Bounds on the lowest ²B₂ and ⁴B₂ levels of C₃¹⁵⁺ (isosceles triangle with apex angle 120°, R = 0.3 bohr)

Three electrons move in the continuum around fixed nuclei: C(1) and C(3) are each a distance R from C(2), at an angle of 120°, where R = 0.3. In atomic units Ĥ = h₁ + h₂ + h₃ + 1/r₁₂ + 1/r₁₃ + 1/r₂₃, with h = −∇²/2 − 6/r_C(1) − 6/r_C(2) − 6/r_C(3). Energies omit the nuclear repulsion, 2·36/0.3 + 36/0.5196 ≈ 309.28. The point group is C2v, with C(1) at (0, 0.26, −0.05), C(2) at (0, 0, 0.10) and C(3) at (0, −0.26, −0.05). In each of the sectors ²B₂ (transforming like y) and ⁴B₂, the levels are E₀ ≤ E₁ ≤ …, with each multiplet counted once. Enclose E₀.

Bounds are rounded outwards (lower ones and ρ down, upper ones up). Percentage gaps come from the printed numbers.

The simplest bound unites the centres. With the hydrogen-like g_A = −∇²/2 − 18/r_A, h = (1/3)g_C(1) + (1/3)g_C(2) + (1/3)g_C(3), so dropping the repulsion and filling each g's shells gives at least −364.5 for doublets (1s² 2s) and −243 for quartets (1s 2s 2p). The states of h below −7.5 are counted by the eigenvalues above 1 of its Birman–Schwinger kernel. Expanding that in 1950 Sturmians, with a bound on the rest, shows that eigenvalue number 31 is at most 0.97, so there are only 30: 13×a₁ + 7×b₂ + 7×b₁ + 3×a₂. Gaussian orbitals |i⟩ approximate those, and 6×a₁ + 3×b₂ + a₂ + 3×b₁ more allow for correlation. Bounds on their residuals prove h ≥ Σ eᵢ|i⟩⟨i| − 7.5(1 − P), where P projects on all 43. These are the main ones used below, with their radius about the centre of charge, their mean inverse distance from each kind of centre (which shows where they sit) and their e:

orbital | √⟨r²⟩ | ⟨1/r_C(1)⟩ | ⟨1/r_C(2)⟩ | e
1a₁ | 0.247 | 3.94 | 6.09 | −59.705
1b₂ | 0.346 | 4.67 | 3.24 | −43.492
2a₁ | 0.382 | 3.20 | 4.25 | −33.183
1b₁ | 0.438 | 2.42 | 2.86 | −28.399
3a₁ | 0.54 | 2.37 | 2.85 | −24.734
4a₁ | 0.59 | 2.34 | 2.00 | −20.968
2b₂ | 0.62 | 2.04 | 2.04 | −18.645
1a₂ | 0.64 | 1.95 | 1.87 | −17.943
3b₂ | 0.79 | 1.81 | 1.61 | −17.500
5a₁ | 0.71 | 1.60 | 1.75 | −16.089

Without repulsion a configuration has its bare energy, the sum of its e. Bazley's projection restores part of the repulsion: by Cauchy–Schwarz, 1/r₁₂ is at least the operator that is (Q r₁₂ Q)⁻¹ on a set Q of orbital pairs and 0 elsewhere. One use of it is to split Ĥ into pairs, as half the sum of hᵢ + hⱼ + 2/rᵢⱼ. Each term is then above −98.408 (³B₂) as a triplet and −111.895 (¹A₁) as a singlet. That gives (3/4)(−98.408 − 111.895) ≥ −157.728 for doublets, which have on average 3/2 pairs of each kind, and (3/2)(−98.408) ≥ −147.612 for quartets, whose three pairs are all triplets. With the three projected repulsions kept together, a state with an electron outside P is only known to lie above the other two electrons' bound plus that electron's −7.5. That is a ceiling on the bounds, at −115.589 − 7.5 = −123.089 for doublets and −100.784 − 7.5 = −108.284 for quartets. With all pairs in Q, the sectors with the lowest bounds are:

sector | lowest configuration | bare | configurations | E₀ ≥
²B₂ | (1a₁)² 1b₂ | −59.705 − 59.705 − 43.492 = −162.902 | 6620 | −153.625
²A₁ | (1a₁)² 2a₁ | −59.705 − 59.705 − 33.183 = −152.593 | 7184 | −143.480
²B₁ | (1a₁)² 1b₁ | −59.705 − 59.705 − 28.399 = −147.809 | 6620 | −139.251
²A₂ | (1a₁)² 1a₂ | −59.705 − 59.705 − 17.943 = −137.353 | 6064 | −130.076
⁴B₂ | 1a₁ 1b₂ 2a₁ | −59.705 − 43.492 − 33.183 = −136.380 | 3100 | −129.307
⁴A₂ | 1a₁ 1b₂ 1b₁ | −59.705 − 43.492 − 28.399 = −131.596 | 2948 | −124.782
⁴A₁ | 1a₁ 1b₂ 2b₂ | −59.705 − 43.492 − 18.645 = −121.842 | 3193 | −116.007
⁴B₁ | 1a₁ 2a₁ 1b₁ | −59.705 − 33.183 − 28.399 = −121.287 | 3100 | −115.381

The next bare energies in ²B₂ are (1a₁)² 2b₂ at −138.055, (1a₁)² 3b₂ at −136.910 and 1a₁ 1b₂ 2a₁ at −136.380. The next bare energies in ⁴B₂ are 1a₁ 1b₂ 3a₁ at −127.931, 1a₁ 1b₂ 4a₁ at −124.165 and 1a₁ 1b₂ 5a₁ at −119.286. With Q limited to pairs of the lowest orbitals (27 s in all), the ceiling and the first two levels' bounds are:

orbitals | ²B₂ ceiling | E₀ ≥ | E₁ ≥ | ⁴B₂ ceiling | E₀ ≥ | E₁ ≥
2 | −123.634 | −154.827 | −134.780 | −108.543 | −134.227 | −125.778
3 | −123.549 | −154.679 | −134.695 | −108.512 | −130.035 | −125.747
4 | −123.531 | −154.662 | −134.677 | −108.512 | −130.035 | −125.747
6 | −123.437 | −154.446 | −134.583 | −108.446 | −129.929 | −122.232
9 | −123.421 | −154.331 | −131.322 | −108.412 | −129.821 | −122.107
13 | −123.399 | −154.306 | −131.298 | −108.411 | −129.749 | −122.089
30 | −123.352 | −154.197 | −131.123 | −108.384 | −129.667 | −121.927
36 | −123.314 | −154.044 | −130.975 | −108.355 | −129.551 | −121.833
43 | −123.089 | −153.625 | −130.682 | −108.284 | −129.307 | −121.595

For a normalized ψ of K symmetrized correlated Gaussians, λ = ⟨Ĥ⟩ is an upper bound and r = (Ĥ − λ)ψ is the residual. If λ < ρ ≤ E₁, then (Ĥ − E₀)(Ĥ − ρ) ≥ 0, which gives Temple's E₀ ≥ λ − ‖r‖²/(ρ − λ). Even with half its kinetic energy, h is certified to stay above −80. So with T the electrons' kinetic energy and any s > 0, Ĥ + c ≥ (T + s)/2 for c = 240 + s/2. Dividing the product by Ĥ + c discounts the residual's short wavelengths, and gives the weighted bound E₀ ≥ λ − μ(ρ + c)/(ρ − λ) for a certified μ ≥ 2⟨r|(T + s)⁻¹|r⟩. Both norms are rounded up far enough to cover the rounding of λ.

²B₂ has ρ = −130.69, s = 50 and c = 265:

K | λ | ‖r‖² | μ | Temple's bound | weighted bound | seconds
4 | −151.432 | 1360 | 2.79 | −217.0 | −169.498 | 0.2
8 | −152.427 | 1070 | 1.34 | −201.7 | −160.707 | 0.5
16 | −152.913 | 736 | 0.540 | −186.1 | −156.177 | 1.2
32 | −153.095 | 394 | 0.162 | −170.7 | −154.067 | 3.4
64 | −153.156 | 213 | 0.0425 | −162.64 | −153.411 | 13
128 | −153.1701 | 114 | 0.00995 | −158.25 | −153.2296 | 50
256 | −153.1735 | 58.8 | 0.00215 | −155.79 | −153.1864 | 200

In the last row ρ − λ = 22.4835, so the weighted bound subtracts 0.00215·134.31/22.4835 ≤ 0.0129.

⁴B₂ has ρ = −121.6, s = 50 and c = 265:

K | λ | ‖r‖² | μ | Temple's bound | weighted bound | seconds
4 | −126.537 | 1520 | 3.76 | −434.5 | −235.750 | 0.2
8 | −128.258 | 1020 | 1.43 | −281.5 | −159.058 | 0.5
16 | −128.836 | 612 | 0.576 | −213.5 | −140.251 | 1.4
32 | −129.060 | 422 | 0.191 | −185.7 | −132.732 | 4.1
64 | −129.136 | 236 | 0.0521 | −160.5 | −130.128 | 14
128 | −129.155 | 121 | 0.0124 | −145.2 | −129.391 | 53
256 | −129.1593 | 68.8 | 0.00297 | −138.27 | −129.2157 | 200

In the last row ρ − λ = 7.5593, so the weighted bound subtracts 0.00297·143.4/7.5593 ≤ 0.0564.

Here are the lower bounds together. In brackets is each one's gap to the best upper bound, relative to the ionization energy (the ion's ground energy, from a separate trial function, less this level's upper bound: −115.327 + 153.173 = 37.846 for ²B₂) and the mean electron repulsion (7.066 for ⁴B₂).

method | ²B₂ | ⁴B₂
united centres | −364.5 (558%) | −243 (1611%)
bare | −162.902 (26%) | −136.380 (102%)
pairs | −157.728 (12%) | −147.612 (261%)
Bazley, 43 orbitals | −153.625 (1.2%) | −129.307 (2.1%)
Temple | −155.79 (6.9%) | −138.27 (129%)
weighted | −153.1864 (0.034%) | −129.2157 (0.80%)
E₀ ∈ | [−153.1864, −153.1735] | [−129.2157, −129.1593]

⁴B₂ − ²B₂ is in [23.9578, 24.0271], and the first row whose bound on ⁴B₂ proves that order is "bare". Adding at least 309.282 for the centres puts ²B₂ above 156.095, at least 210.095 above separated ground-state C⁵⁺ + C⁵⁺ + C⁵⁺ (−18 − 18 − 18 = −54). Adding at least 309.282 for the centres puts ⁴B₂ above 180.066, at least 234.066 above separated ground-state C⁵⁺ + C⁵⁺ + C⁵⁺. The lowest doublet is ²B₂, as the same methods give ²A₁ ≥ −143.480, ²B₁ ≥ −139.251 and ²A₂ ≥ −130.076. The lowest quartet is ⁴B₂, as the same methods give ⁴A₂ ≥ −124.782, ⁴A₁ ≥ −116.007 and ⁴B₁ ≥ −115.381. The last trial functions have these means, which are not bounds (Σ runs over the electrons or their pairs, and equivalent centres are averaged):

state | kinetic energy | r₁₂ | Σ1/rᵢⱼ | Σ1/r_C(1) | Σ1/r_C(2)
²B₂ | 76.157 | 0.407 | 9.456 | 12.430 | 14.937
⁴B₂ | 83.248 | 0.494 | 7.066 | 11.649 | 13.280